Carrying a lower bound's operators from one geometry to the next: 5 electrons in 4 orbitals of SeF at 1.59 Å

SeF, with its nuclei 1.59 Å apart along z. We keep 5 electrons in 4 localized ROHF/def2-SVP orbitals of the doublet, and freeze the other 38. Filled in the mean field: 1 = σ(Se–F), 2 = px(Se). Half filled: 3 = py(Se). Empty: 4 = σ*(Se–F).

Let a_p and b_p remove an up and a down electron from orbital p, and E_pq = a_p†a_q + b_p†b_q. Then H = Σ h_pq E_pq + ½ Σ (pq|rs) (E_pq E_rs − δ_qr E_ps) is defined by these rounded integrals, with h_pq = h_qp and (pq|rs) = (qp|rs) = (rs|pq). Any others are set to zero. That can drop small repulsion integrals, apart from their mean field, which we add to h. With that and the rounding, this H is only a model of the active space. Energies are in millihartree.
h11 = −3165, h22 = −1864, h33 = −1870, h44 = −1821, h14 = 102
(11|11) = 923, (11|22) = 344, (11|33) = 362, (11|44) = 553, (22|22) = 435, (22|33) = 380, (22|44) = 367, (33|33) = 427, (33|44) = 373, (44|44) = 447
(12|12) = 7, (13|13) = 7, (14|14) = 129, (23|23) = 24, (24|24) = 24, (34|34) = 23
(11|14) = −191, (22|14) = 39, (33|14) = 26, (44|14) = −47
(12|24) = 12, (13|34) = 7

E₀ is the lowest energy of this finite-basis H for 5 electrons with total spin 1/2. ⟨H⟩ is linear in the moments γ_pq = ⟨E_pq⟩ and Γ(pq|rs) = ⟨E_pq E_rs⟩ − δ_qr γ_ps, the spin-free one- and two-electron reduced density matrices (RDMs). As H is real, we can take the state to be real, with γ_pq = γ_qp and Γ(pq|rs) = Γ(rs|pq) = Γ(qp|sr). Minimizing ⟨H⟩ over all values of the moments that meet a chosen set of necessary conditions is a semidefinite program, and gives a lower bound (the variational 2-RDM method, or bootstrap).

Our operators are the excitations E_pq, the triplet excitations M_pq = √6 b_p†a_q, the singlet pairs S_pq = b_q a_p + b_p a_q, the triplet pairs T_pq = √6 a_q a_p, the hole pairs S† and T†, and c_p = √2 a_p and c†. The square roots only clear fractions. Averaging a state over all directions of its spin leaves γ and Γ unchanged, so we always do so, for trial states too. Then γ and Γ determine the averages of our operators' products. Normal ordering gives
⟨E_pq†E_rs⟩ = δ_pr γ_qs + Γ(qp|rs)
⟨M_pq†M_rs⟩ = 3δ_pr γ_qs − Γ(qp|rs) − 2Γ(qs|rp)
⟨S_pq†S_rs⟩ = Γ(pr|qs) + Γ(ps|qr)
⟨T_pq†T_rs⟩ = Γ(pr|qs) − Γ(ps|qr)
For holes, add 2δ_pq w_rs + 2δ_rs w_pq − δ_ps w_rq − δ_rq w_ps to each Γ(pq|rs), where w = δ − γ.

The N-representability conditions that we impose are:
- Sum rules, two for the number of electrons and one for the total spin: Σ γ_pp = 5, Σ_r Γ(pq|rr) = 4γ_pq and Σ Γ(pq|qp) = −4.
- Box bounds: 0 ≤ γ_pp ≤ 2, 0 ≤ Γ(pp|qq) ≤ 4, and any other γ is within ±1 and Γ within ±2.
- ⟨A†A⟩ ≥ 0 for each single operator A above.
- The square O†O has ⟨O†O⟩ ≥ 0 for every real combination O of the operators in a chosen basis, so that their moment matrix ⟨A†B⟩ is positive semidefinite. It has a block for each type of operator, and the constant 1 counts as type E. Complete blocks give the P (S, T), Q (S†, T†) and G (E, M) conditions.

This H is small enough to diagonalize, so we do that first. To make a trial state, we take the main kets of the exact lowest state, and optimize and round their amplitudes. This trial state, which we don't normalize, gives an upper bound. In its kets, pq creates the singlet pair a_p†b_q† + a_q†b_p†, pp creates a_p†b_p†, and a lone p creates a_p†.
ψ = 200|11 22 3⟩ − 11|22 44 3⟩ − 7|11 44 3⟩ − 2|13 22 4⟩
Its energy is U ≈ −7763.283, and its correlation energy, counted from its first ket, is 8.3. The orbitals hold 1.99, 2.00, 1.00 and 0.01 electrons. By the gap we mean U minus the lower bound, and by a gain or loss a rise or fall of the lower bound. We also solve with complete blocks beforehand, and use that bound and E₀ to judge our progress and decide when to stop.

We start with an empty basis. The bound is then −9547.

At each step we look for single operators or small groups that would rule out the current minimizer, and shortlist them, mainly by cheap estimates that use ψ. We try each candidate by solving again, and keep the one that raises the bound most per operator. Those that we show or work through are picked afterwards: the winner, and a sample that favours large gains and violations. Choices are made before rounding, and ties or very near ties are broken arbitrarily. Gains, losses and computed bounds follow from the rounded gaps, so a very small gain or loss shows as zero. Moments, matrix entries, weights and other diagnostics are each rounded from unrounded values, so they can disagree in the last digits, or show as zero when small. Numbers are computed in floating point unless they are called proved. Proved bounds are rounded outwards, and the windows between them come from the printed numbers, as do percentages. By the minimizer we mean the optimal moments, taken near their analytic centre if they aren't unique.

In tables, O combines the new operators, and perhaps some already in the basis, so that its square has a negative average at the minimizer.

Steps 1 to 12, showing only what we keep:
step | gap | add | O | ⟨O†O⟩ | in ψ | gain
1 | 1784 | M11, M14 | M11 + M14 | −12 | <0.1 | 854
2 | 930 | M44 | M14 + M44 | −12 | <0.1 | 306
3 | 624 | M41 | M14 − 0.6 M41 | −5.0 | 1.8 | 249
4 | 375 | M22 | M14 − M22 | −12 | <0.1 | 72
5 | 303 | S14, S22, S33, S44 | S33 + 0.8 S14 + 0.8 S22 + 0.8 S44 | −27 | 2.4 | 200
6 | 102.8 | S11 | S33 + 0.9 S11 + 0.8 S22 | −10 | 5.8 | 24.7
7 | 78.1 | T13, T34 | T34 + 0.7 T13 | −3.9 | 1.4 | 49.3
8 | 28.75 | S22†, S33† | S22† + S33† | −3.1 | <0.01 | 9.52
9 | 19.23 | S11† | S11† + S22† | −7.0 | 0.03 | 7.18
10 | 12.05 | S44† | S11† + 0.1 S44† | −0.050 | 0.0081 | 6.49
11 | 5.56 | S14† | S14† + S22† | −0.35 | 0.006 | 1.45
12 | 4.11 | T13†, T34† | T13† + 0.1 T34† | −0.040 | 0.039 | 1.10

The dual solution is a certificate: it writes ⟨H⟩ as the bound plus nonnegative terms, such as weighted squares. A term's slack is its value in ψ, so the slacks add up to the gap and show where the bound, or ψ, falls short. In a tight certificate, an operator's square can therefore have a large weight only if the operator nearly annihilates ψ. A certificate's split into squares isn't unique, so squares that we quote in different places can come from different splits.

Step 13. The gap is 3.01. We try 14 candidates, and show 5.
Slack in each block or other part of the certificate, leaving out any that rounds to zero: single operators 0.15, M 0.19, S 0.15, S† 0.10, T 1.15, T† 1.27.
Terms with most slack, taking at most one from each block: the square of T13† + 0.07 T34† with weight 52 has 1.3; the square of T34 + 0.09 T13 with weight 36 has 1.2.
Gains from some candidates: E31 and E34 → 0.00; M21 and M24 → 0.00; M33 → 0.00; S12† and S24† → 0.00; S13† and S34† → 0.00.
A larger group can help where its members can't. So when progress is slow, we may also add many of a block's operators at once, and repeatedly drop those that the certificate needs least. Of the groups along the way that are small enough for one step (never over 14) and keep over 15% of the gain that the pruning starts with, we take the one that gains most per operator. Blocks that are hardly violated or lack fewer than four operators are left out. A dash means that the operators added gain too little to be worth pruning, or that pruning left no such group.
block | lowest eigenvalue if complete | missing operators | gain from all | group left by pruning | its gain | per operator
E | −0.13 | 17 | 2.06 | 1, E13, E14, E22, E31, E34, E41, E43 | 2.05 | 0.26
M | −0.12 | 11 | 2.76 | M21, M24, M33 | 2.63 | 0.88
S | −0.0015 | 5 | 0.00 | – | – | –
S† | −0.043 | 5 | 1.61 | S12†, S13†, S24†, S34† | 1.61 | 0.40
T† | −0.13 | 4 | 0.00 | – | – | –
We keep M21, M24 and M33.

With 22 operators added, the gap is 0.375. We stop here, and accept this gap against the 0.225 that complete blocks would leave. We try removing each operator in turn, and drop M11, S14, T13, T34, T13† and T34†, which add little. The gap is then 0.384.

The sum-of-squares certificate for the conditions that we chose, rounded to rational numbers and verified in exact arithmetic, proves E₀ ≥ −7763.667. These are some of its main squares:
weight | operator | slack
449 | S14† − 0.24 S11† + … | 0.005
195 | M14 + 0.12 M44 − 0.06 M41 + … | 0.063
131 | S44 + 0.06 S11 + 0.04 S33 + 0.04 S22 | 0.030
116 | S11† + 0.06 S44† + … | 0.005
Since S14† puts an electron into the nearly full σ(Se–F), it nearly annihilates ψ, and its square averages to only 0.0001 there.
To see why M14 and M41 go together, note that M14|22 44 3⟩ = −M41|11 22 3⟩. These kets have amplitudes −11 and 200 in ψ, so they cancel in M14 − 0.055 M41. Its square averages to 0.00030 in ψ, against 0.018 for M14 alone.
Note that S44|22 44 3⟩ = S11|11 22 3⟩. These kets have amplitudes −11 and 200 in ψ, so they cancel in S44 + 0.055 S11. Its square averages to 0.0049 in ψ, against 0.017 for S44 alone.

With the trial state, we have proved −7763.667 ≤ E₀ ≤ −7763.282, a window of 0.385, or 4.6% of ψ's correlation energy. Our earlier diagonalization gave E₀ ≈ −7763.309, so the lower bound is off by 0.358 and the upper by 0.027.

The next geometry: 5 electrons in 4 orbitals of SeF at 2.55 Å. We number each geometry's orbitals to match the last as well as we can, by their names, integrals and mean-field density, and carry each operator over by those numbers. H now has these integrals:
h11 = −1863, h22 = −1743, h33 = −1751, h44 = −1732, h14 = −30
(11|11) = 619, (11|22) = 250, (11|33) = 252, (11|44) = 411, (22|22) = 438, (22|33) = 390, (22|44) = 341, (33|33) = 444, (33|44) = 344, (44|44) = 400
(12|12) = 6, (13|13) = 6, (14|14) = 159, (23|23) = 25, (24|24) = 20, (34|34) = 20
(11|14) = −182, (22|14) = 76, (33|14) = 76, (44|14) = −18
(12|24) = 10, (13|34) = 10

As before, we first diagonalize H, solve with complete blocks, and make a trial state:
ψ = 50|11 22 3⟩ − 17|22 44 3⟩ + 11|14 22 3⟩ + 8|22 34 1⟩ − 3|11 44 3⟩
Its energy is U ≈ −5722.716, and its correlation energy, counted from its first ket, is 58. The orbitals hold 1.74, 1.99, 1.00 and 0.26 electrons, each rounded separately.

With the same 16 operators, the bound is −5791.3 and the gap is 68.6. This is what removing some of them would lose, for the last H and for this one:
operator | loss before | loss now
M14 | 172.7 | 136.5
M41 | 2.385 | 25.1
S11 | 1.192 | 0.0
S33 | 3.02 | 0.0
S44 | 3.15 | 0.0
S11† | 913 | 1151

If a square averages to −v at the minimizer, forcing it up to zero should raise the bound by about kv²/2, where k is its stiffness. A new operator often gains more than that, since it allows other squares too. One extra solve gives the stiffness of every square: 1/k = gᵀ(∇²Φ)⁻¹g, where g is the gradient of that average with respect to the independent moments, and Φ = −μ Σ log det is the interior-point solver's barrier, summed over the blocks and scalar inequalities, at the central path's point with μ = gap/200.

Step 1. The gap is 68.6. We try 22 candidates, and show 10.
Terms with most slack: the square of S44† + 0.62 S11† + 0.32 S14† + 0.17 S33† + … with weight 27 has 50; the square of M14 + 0.62 M44 − 0.16 M41 − 0.13 M33 + … with weight 46 has 18.
(a) The minimizer has Γ(14|44) = 0.63 (−0.08 in ψ; coefficient −36 in ⟨H⟩, counting every term with this moment), γ14 = 0.74 (0.15 in ψ; coefficient −60 in ⟨H⟩), γ11 = 1.40, γ44 = 0.96, Γ(14|41) = −0.29 and Γ(44|44) = 0.07. For O = E41 − E44,
⟨O†O⟩ = [γ11 + Γ(14|41)] + [γ44 + Γ(44|44)] − 2[γ14 + Γ(14|44)] = 1.11 + 1.03 − 2.74 = −0.60, against 2.1 in ψ.
Adding E41 and E44 would give the enlarged matrix the lowest eigenvalue −0.29, whose eigenvector's square has stiffness 78, which suggests a gain of 3.3. They gain 6.0.
(b) The minimizer has Γ(11|44) = 0.81. For O = S44 − 0.9 S14,
⟨O†O⟩ = 2Γ(44|44) + 0.81[Γ(11|44) + Γ(14|41)] − 3.6Γ(14|44) = 0.14 + 0.42 − 2.27 = −1.71, against 0.74 in ψ.
Adding S14 would give eigenvalue −1.5 and stiffness 65, so we expect 73, except that a gain can't exceed the gap. It gains 59.6.
(c) The minimizer has Γ(14|22) = 1.58 (0.31 in ψ; coefficient 152 in ⟨H⟩), γ22 = 1.63 and Γ(22|22) = 1.27. For O = E14 − 0.5 E22,
⟨O†O⟩ = [γ44 + Γ(14|41)] + 0.25[γ22 + Γ(22|22)] − Γ(14|22) = 0.670 + 0.725 − 1.580 = −0.185, against 0.95 in ψ.
Adding E14 and E22 would give eigenvalue −0.14 and stiffness 8.4, so we expect 0.1. They gain 0.0.
Gains from other candidates: E11 and E14 → 12.9; E11, E14 and E33 → 16.4; E12 and E42 → 0.1; E22 and E44 → 0.0; M11 → 7.4; M31 and M34 → 18.8; S13† and S34† → 0.9.
We keep S14, which takes a singlet pair from σ(Se–F) and σ*(Se–F). The new certificate has S14 in the square of S14 − 0.75 S44 − 0.45 S11 − 0.14 S33 + …, with weight 29.

Step 2. The gap is 8.99. We try 9 candidates.
Terms with most slack: the square of M14 − 0.43 M22 − 0.43 M33 + 0.41 M44 + … with weight 16 has 5.9; the square of T14† with weight 22 has 1.4.
As a check, we then solve for each operator not yet in block M, with these gains: M11 → 2.06; M12 → 0.00; M13 → 0.00; M23 → 0.00; M31 → 0.00; M32 → 0.00; M34 → 0.00; M42 → 0.00; M43 → 0.00.
The best of these is also the best of our candidates. We keep M11, which flips the spin in σ(Se–F). The new certificate has M11 in the square of M14 − 0.36 M22 − 0.36 M33 − 0.29 M11 + …, with weight 21, and its cross terms with M11 supply −36 of the coefficient −60 of γ14 in ⟨H⟩.

With 2 operators added, the gap is 6.93. We stop here, and accept this gap against the 4.10 that complete blocks would leave. We try removing each operator in turn, and drop M21 and M24, which add little. The gap is then 6.93.

The sum-of-squares certificate for the conditions that we chose, rounded to rational numbers and verified in exact arithmetic, proves E₀ ≥ −5729.65. These are some of its main squares:
weight | operator | slack
148 | S14† − 0.8 S11† − 0.13 S44† + 0.07 S33† + … | 0.01
41 | S14 − 0.51 S44 − 0.36 S11 − 0.12 S33 + … | 0.7
21 | M14 − 0.36 M22 − 0.36 M33 − 0.32 M41 + … | 4.0
12 | S11† + 0.37 S44† | 0.04
Note that S14†|14 22 3⟩ = −S11†|22 44 3⟩ and S14†|22 34 1⟩ = 0.5 S11†|22 44 3⟩. In ψ, |14 22 3⟩, |22 34 1⟩ and |22 44 3⟩ have amplitudes 11, 8 and −17, so they cancel in S14† − 0.41 S11†. Its square averages to less than 0.00001 in ψ, against 0.066 for S14† alone.

With the trial state, we have proved −5729.65 ≤ E₀ ≤ −5722.71, a window of 6.94, or 12% of ψ's correlation energy. Our earlier diagonalization gave E₀ ≈ −5722.75, so the lower bound is off by 6.90 and the upper by 0.04.

The next geometry: 5 electrons in 4 orbitals of SeF at 4.60 Å. H now has these integrals:
h11 = −1411, h22 = −1646, h33 = −1653, h44 = −1561, h14 = −130
(11|11) = 535, (11|22) = 185, (11|33) = 186, (11|44) = 333, (22|22) = 437, (22|33) = 390, (22|44) = 310, (33|33) = 444, (33|44) = 313, (44|44) = 344
(12|12) = 7, (13|13) = 7, (14|14) = 211, (23|23) = 25, (24|24) = 18, (34|34) = 18
(11|14) = −208, (22|14) = 118, (33|14) = 119, (44|14) = 4
(12|24) = 11, (13|34) = 11

As before, we first diagonalize H, solve with complete blocks, and make a trial state:
ψ = 10|11 22 3⟩ − 9|13 22 4⟩ − 9|22 44 3⟩
Its energy is U ≈ −5162.822. The orbitals hold 1.06, 2.00, 1.00 and 0.94 electrons.

With the same 16 operators, the bound is −5190.93 and the gap is 28.11. This is what removing some of them would lose, for the last H and for this one:
operator | loss before | loss now
M11 | 2.06 | 2.0
M33 | 55.1 | 55.3
M41 | 7.78 | 1.12
S14 | 54.3 | 107.1
S22 | 0.52 | 0.00
S44 | 36.5 | 11.4
S14† | 337 | 481
S22† | 23.2 | 23.7

Step 1. The gap is 28.11. We try 20 candidates, and show 10.
Terms with most slack: the square of T14† with weight 11 has 8; the square of M33 + 0.98 M22 − 0.74 M14 + 0.64 M44 + … with weight 4.8 has 7.
add | lowest eigenvector of the enlarged matrix | eigenvalue −v | eigenvector's square in ψ | k | kv²/2 | gain
E12, E42 | 0.7 E42 + 0.7 E12 | −0.19 | 1.0 | 7.6 | 0.14 | 0.63
E14, E22, E33 | 0.6 E33 + 0.6 E14 − 0.4 E22 | −2.1 | 0.32 | 8.3 | 18 | 3.45
E14, E33 | 0.7 E33 + 0.7 E14 | −0.82 | 0.88 | 7.7 | 2.6 | 1.61
E21, E24 | 0.7 E24 + 0.7 E21 | −1.0 | 0 | 15 | 7.5 | 3.88
E22, E33, E41 | 0.6 E33 + 0.6 E41 − 0.4 E22 | −2.1 | 0.37 | 8.2 | 18 | 3.45
M31, M34 | 0.8 M31 − 0.7 M34 | −2.8 | 0.33 | 6.7 | 26 | 3.77
S13†, S34† | 0.8 S34† + 0.6 S13† | −1.7 | 0.04 | 16 | 23 | 7.77
T12, T24 | 0.7 T12 + 0.7 T24 | −0.22 | 2.9 | 2.7 | 0.07 | 0.26
T12†, T24† | 0.7 T12† + 0.7 T24† | −2.9 | 0 | 6.8 | 29 | 3.91
T13†, T34† | 0.8 T13† − 0.6 T34† | −0.49 | 1.7 | 3.2 | 0.38 | 0.67
We keep S13† and S34†. Note that S34†|11 22 3⟩ = 0.5 S13†|13 22 4⟩. These kets have amplitudes 10 and −9 in ψ, so they cancel in S34† + 0.56 S13†. Its square averages to 0.046 in ψ, against 0.53 for S34† alone. The new certificate has S13† in the square of S34† + 0.27 S13†, with weight 7.3, and its cross terms with S13† supply 4.0 of the coefficient 22 of Γ(13|34) in ⟨H⟩.

Step 2. The gap is 20.34. We try 14 candidates, and show 7.
Terms with most slack: the square of T14† with weight 11 has 8; the square of M22 + 0.85 M33 + 0.66 M44 − 0.66 M41 + … with weight 4.7 has 7.
(a) The minimizer has Γ(14|22) = −0.58 (0.05 in ψ; coefficient 236 in ⟨H⟩) and Γ(12|24) = −0.60 (−0.03 in ψ; coefficient 22 in ⟨H⟩). For A = S24† and B = S12†,
⟨A†A⟩ = 2 − γ22 − γ44 + Γ(22|44) + Γ(24|42) = 0
⟨A†B⟩ = −γ14 + Γ(12|24) + Γ(14|22) = −1.28, ⟨B†B⟩ = 2 − γ11 − γ22 + Γ(11|22) + Γ(12|21) = 0.62
So O = A + 0.8B has ⟨O†O⟩ = −1.7, against 0 in ψ.
Adding S12† and S24† would give eigenvalue −1.0 and stiffness 41, so we expect 21, except that a gain can't exceed the gap. They gain 11.72, though neither helps alone.
(b) The minimizer has Γ(14|22) = −0.58 (0.05 in ψ; coefficient 236 in ⟨H⟩), Γ(12|24) = −0.60 (−0.03 in ψ; coefficient 22 in ⟨H⟩), Γ(11|22) = 1.34 (2.11 in ψ), Γ(12|21) = −0.29, Γ(22|44) = 1.52 and Γ(24|42) = −1.09. For O = S24 + 0.8 S12,
⟨O†O⟩ = [Γ(22|44) + Γ(24|42)] + 0.64[Γ(11|22) + Γ(12|21)] + 1.6[Γ(12|24) + Γ(14|22)] = 0.43 + 0.67 − 1.89 = −0.79, against 1.7 in ψ.
Adding S12 and S24 would give eigenvalue −0.48 and stiffness 12, so we expect 1.4. They gain 0.44, though neither helps alone.
(c) The minimizer has γ33 = 1.48 (1.00 in ψ) and Γ(14|33) = 0.80 (0.03 in ψ; coefficient 238 in ⟨H⟩). For A = T13† and B = T34†,
⟨A†A⟩ = 6 − 3γ11 − 3γ33 + Γ(11|33) − Γ(13|31) = 0.42
⟨A†B⟩ = 3γ14 + Γ(13|34) − Γ(14|33) = −1.39, ⟨B†B⟩ = 6 − 3γ33 − 3γ44 + Γ(33|44) − Γ(34|43) = 0.57
So O = A + 0.9B has ⟨O†O⟩ = −1.6, against 0.72 in ψ.
Adding T13† and T34† would give eigenvalue −0.90 and stiffness 1.3, so we expect 0.53. They gain 0.45.
Gains from other candidates: E13 and E43 → 0.00; E14, E22 and E33 → 0.01; E22, E33 and E41 → 0.01; M21 and M24 → 0.24.
We keep S12† and S24†. Since S12† puts an electron into the nearly full px(Se), it nearly annihilates ψ, and its square averages to about 0 there. The new certificate has S12† in the square of S24† + 0.54 S12†, with weight 14, and its cross terms with S12† supply 16 of the coefficient 22 of Γ(12|24) in ⟨H⟩.

Step 3. The gap is 8.62. We try 13 candidates, and show 8.
Terms with most slack: the square of T14† with weight 4.6 has 3.3; the square of M22 − 0.65 M41 − 0.54 M14 + 0.34 M33 + … with weight 1.3 has 2.9; the square of M13 with weight 1.7 has 1.2.
(a) The minimizer has Γ(14|33) = −1.04 (0.03 in ψ; coefficient 238 in ⟨H⟩), γ11 = 1.13, γ14 = 0.19, γ44 = 1.30, Γ(11|33) = 1.50, Γ(13|31) = 0.37, Γ(13|34) = 0.16, Γ(33|44) = 1.59 and Γ(34|43) = −0.47. For O = M31 − 0.8 M34,
⟨O†O⟩ = [3γ11 − 2Γ(11|33) − Γ(13|31)] + 0.64[3γ44 − 2Γ(33|44) − Γ(34|43)] − 1.6[3γ14 − Γ(13|34) − 2Γ(14|33)] = 0.02 + 0.76 − 3.98 = −3.20, against 0.52 in ψ.
Adding M31 and M34 would give eigenvalue −2.0 and stiffness 2.4, so we expect 4.8. They gain 1.78, though neither helps alone.
(b) The minimizer has Γ(14|22) = 1.43 (0.05 in ψ; coefficient 236 in ⟨H⟩), γ22 = 1.45, γ33 = 1.13, Γ(14|41) = −0.39, Γ(22|22) = 0.90, Γ(22|33) = 1.16 and Γ(33|33) = 0.25. For O = E41 + 0.8 E33 − 0.7 E22,
⟨O†O⟩ = [γ11 + Γ(14|41)] + 0.64[γ33 + Γ(33|33)] + 0.49[γ22 + Γ(22|22)] + 1.6Γ(14|33) − 1.4Γ(14|22) − 1.12Γ(22|33) = 0.74 + 0.88 + 1.15 − 1.66 − 2.00 − 1.30 = −2.19, against 1.1 in ψ.
Adding E22, E33 and E41 would give eigenvalue −1.0 and stiffness 5.2, so we expect 2.6. They gain 0.85.
(c) The minimizer has Γ(14|22) = 1.43 (0.05 in ψ; coefficient 236 in ⟨H⟩) and Γ(12|24) = −1.38 (−0.03 in ψ; coefficient 22 in ⟨H⟩). For A = T12† and B = T24†,
⟨A†A⟩ = 6 − 3γ11 − 3γ22 + Γ(11|22) − Γ(12|21) = 0.91
⟨A†B⟩ = 3γ14 + Γ(12|24) − Γ(14|22) = −2.23, ⟨B†B⟩ = 6 − 3γ22 − 3γ44 + Γ(22|44) − Γ(24|42) = 0.92
So O = A + B has ⟨O†O⟩ = −2.6, against 0 in ψ.
Adding T12† and T24† would give eigenvalue −1.3 and stiffness 5.2, so we expect 4.4. They gain 1.20.
Gains from other candidates: E11 and E33 → 0.04; E12 and E42 → 1.05; E14, E22 and E33 → 0.78; E21 and E24 → 1.37; M13 and M43 → 1.66.
We keep M31 and M34.

Steps 4 and 5, showing only what we keep:
step | gap | add | O | ⟨O†O⟩ | in ψ | gain
4 | 6.84 | E11, E33, E44 | E33 − 0.6 E11 − 0.3 E44 | −0.56 | 0.054 | 3.02
5 | 3.82 | E14 | E33 − 0.8 E11 + 0.6 E14 − 0.4 E44 | −0.46 | 0.26 | 0.74

With 10 operators added, the gap is 3.08. We stop here, and accept this gap against the 1.105 that complete blocks would leave. We try removing each operator in turn, and drop 10 that add little. We keep these, with a gap of 3.08:
Block E: E11, E14, E33, E44
Block S: S11, S14, S44
Block S†: all but S23†

The sum-of-squares certificate for the conditions that we chose, rounded to rational numbers and verified in exact arithmetic, proves E₀ ≥ −5165.91. These are some of its main squares:
weight | operator | slack
167 | S14† − 0.74 S11† − 0.22 S44† + 0.03 S22† + … | 0.02
44 | S14 − 0.78 S11 − 0.32 S44 | 0.07
18 | S34† + 0.62 S13† | 0.68
13 | S44† + 0.99 S11† + 0.31 S33† | 0.17
Note that S14†|13 22 4⟩ = 0.5 S11†|22 44 3⟩. These kets have amplitudes −9 and −9 in ψ, so they cancel in S14† − 0.5 S11†. Its square averages to 0 in ψ, against 0.24 for S14† alone.

With the trial state, we have proved −5165.91 ≤ E₀ ≤ −5162.82, a window of 3.09. Our earlier diagonalization gave E₀ ≈ −5163.79, so the lower bound is off by 2.12 and the upper by 0.97.

Here is a summary, with the gap that each H has if we give it the final basis, or complete blocks:
distance in Å | gap at first | added | dropped | kept | gap then | with the final basis | with complete blocks
1.59 | 1784 | 22 | 6 | 16 | 0.384 | 5.26 | 0.225
2.55 | 68.6 | 2 | 2 | 16 | 6.93 | 10.63 | 4.10
4.6 | 28.11 | 10 | 10 | 16 | 3.08 | 3.08 | 1.105